Quantum bond vibrations in a C₂₀H₁₄⁻ skeleton with two six-membered rings and two seven-membered rings

In a Su–Schrieffer–Heeger model without Coulomb terms, 21 π electrons in all, each of spin ½, move on 20 carbon atoms, bonded along 1–2–3–4–5–6–7–8–9–10–1, 3–8, 5–15–14–13–12–11–6, 11–20–19–18–17–16–12. The one-electron matrix h has −t on each of the 23 bonds, and each t is the coordinate of its own untruncated oscillator, with the potential (t − 1)²/κ and the quantum ω. In units of an unstrained bond's hopping, κ = 0.5 and ω = 0.1. Enclose the ground energy E, counted from the free oscillators' zero-point energy.

Bounds are rounded outwards (lower ones down, upper ones up), and both terms of a bond's energy are rounded so as to lower it. The tables' gaps come from the printed numbers.

At t = 1, det(x + h) = (x − 1)(x + 1)(x¹⁸ − 22x¹⁶ + 199x¹⁴ − 961x¹² − 4x¹¹ + 2689x¹⁰ + 48x⁹ − 4416x⁸ − 206x⁷ + 4089x⁶ + 388x⁵ − 1898x⁴ − 308x³ + 323x² + 70x − 4). The occupied Hückel levels are −2.466, −2.176, −1.816, −1.596, −1.456, −1.259, −1.178, −1.000, −0.586, −0.047, 0.333, the last singly, which give −26.827. A Lewis structure that doubles 1–2, 3–4, 5–15, 6–11, 7–8, 9–10, 12–16, 13–14, 17–18, at t = 1.5, gives E ≤ −9·2.5 = −22.5.

At any geometry the electrons' energy is at least −tr|X| + μ, with X = h − μ, and tr|X| ≤ tr(A + XA⁻¹X)/2 for every matrix A > 0. That is quadratic in the t's, so H lies above a set of softened harmonic oscillators. For μ = 0 and a diagonal A, each atom adds −A/2. A bond gains −ct², with c the mean of 1/A on its two atoms, and its ground energy is −c/(1 − κc) + (ω/2)(√(1 − κc) − 1).
A = 2, as in McClelland's bound, gives E ≥ −20·1 − 23(0.6667 + 0.0067) = −35.4882. Better, take A = 1.9 on the 14 atoms with two bonds and 2.3 on the six atoms with three bonds:
nine bonds of type 2–2: c = 10/19, 1 − κc = 14/19, energy −0.7143 − 0.0071
ten bonds of type 2–3: c = 210/437, 1 − κc = 332/437, energy −0.6326 − 0.0065
four bonds of type 3–3: c = 10/23, 1 − κc = 18/23, energy −0.5556 − 0.0058
So E ≥ −(14·1.9 + 6·2.3)/2 − 9·0.7214 − 10·0.6391 − 4·0.5614 = −35.3292.

From above, relaxing the bonds to t = 1 + κp, with p the bond order, moves the levels to −3.14, −2.80, −2.36, −2.10, −1.88, −1.65, −1.53, −1.28, −0.80, −0.09, 0.43, at an elastic cost of 4.008. From the unrounded levels, that determinant gives E ≤ −30.820, and mixing in states with one phonon and one electron–hole pair gives E ≤ −30.889 (30 ms). The tables give upper minus lower bound relative to the upper bound's gain over Hückel, here 4.062. The choice A = |X|, with μ at the Fermi level, makes the inequality exact at one geometry, but here μ lies on the half-filled level, so |X| is singular. The first two rows are worked above, and the last bound is a separate certificate with a full matrix A.
A | E ≥ | gap
a number | −35.4882 | 113%
by number of bonds | −35.3292 | 109%
optimized (20 ms) | −31.275 | 9.5%

The optimized A leaves frequencies of 0.39 to 0.88 times ω. Against the determinant it loses 0.455, 28% of that in the potential's minimum and 72% in zero-point energy, while the phonon admixture gains 0.069. Uncertified:
bonds | relaxed t | mean t in the lower bound
1–2, 9–10 | 1.36 | 1.36
1–10 | 1.29 | 1.30
2–3, 13–14 | 1.28 | 1.28
3–4, 8–9 | 1.27 | 1.27
3–8 | 1.25 | 1.25
4–5 | 1.35 | 1.33
5–6 | 1.22 | 1.22
5–15 | 1.22 | 1.23
6–7 | 1.32 | 1.33
6–11 | 1.23 | 1.22
7–8 | 1.28 | 1.27
11–12 | 1.19 | 1.20
11–20 | 1.30 | 1.31
12–13, 19–20 | 1.32 | 1.31
12–16 | 1.27 | 1.26
14–15 | 1.37 | 1.36
16–17 | 1.31 | 1.33
17–18 | 1.32 | 1.30
18–19 | 1.29 | 1.31

one change | range of relaxed t | E ≥, optimized A | E ≤ | gap
ω = 0.03 | as above | −31.029 | −30.842 | 4.7%
ω = 0.3 | as above | −31.853 | −30.999 | 20%
ω = 0.5 | as above | −32.361 | −31.087 | 30%
ω = 1 | as above | −33.494 | −31.259 | 50%
κ = 0.1 | 1.04 to 1.07 | −27.762 | −27.640 | 15%
κ = 0.2 | 1.08 to 1.14 | −28.650 | −28.453 | 12%
κ = 0.3 | 1.12 to 1.22 | −29.529 | −29.265 | 11%
κ = 1.2 | 1.38 to 1.99 | −37.399 | −36.588 | 8.3%
κ = 1.5 | 1.44 to 2.29 | −40.064 | −39.051 | 8.3%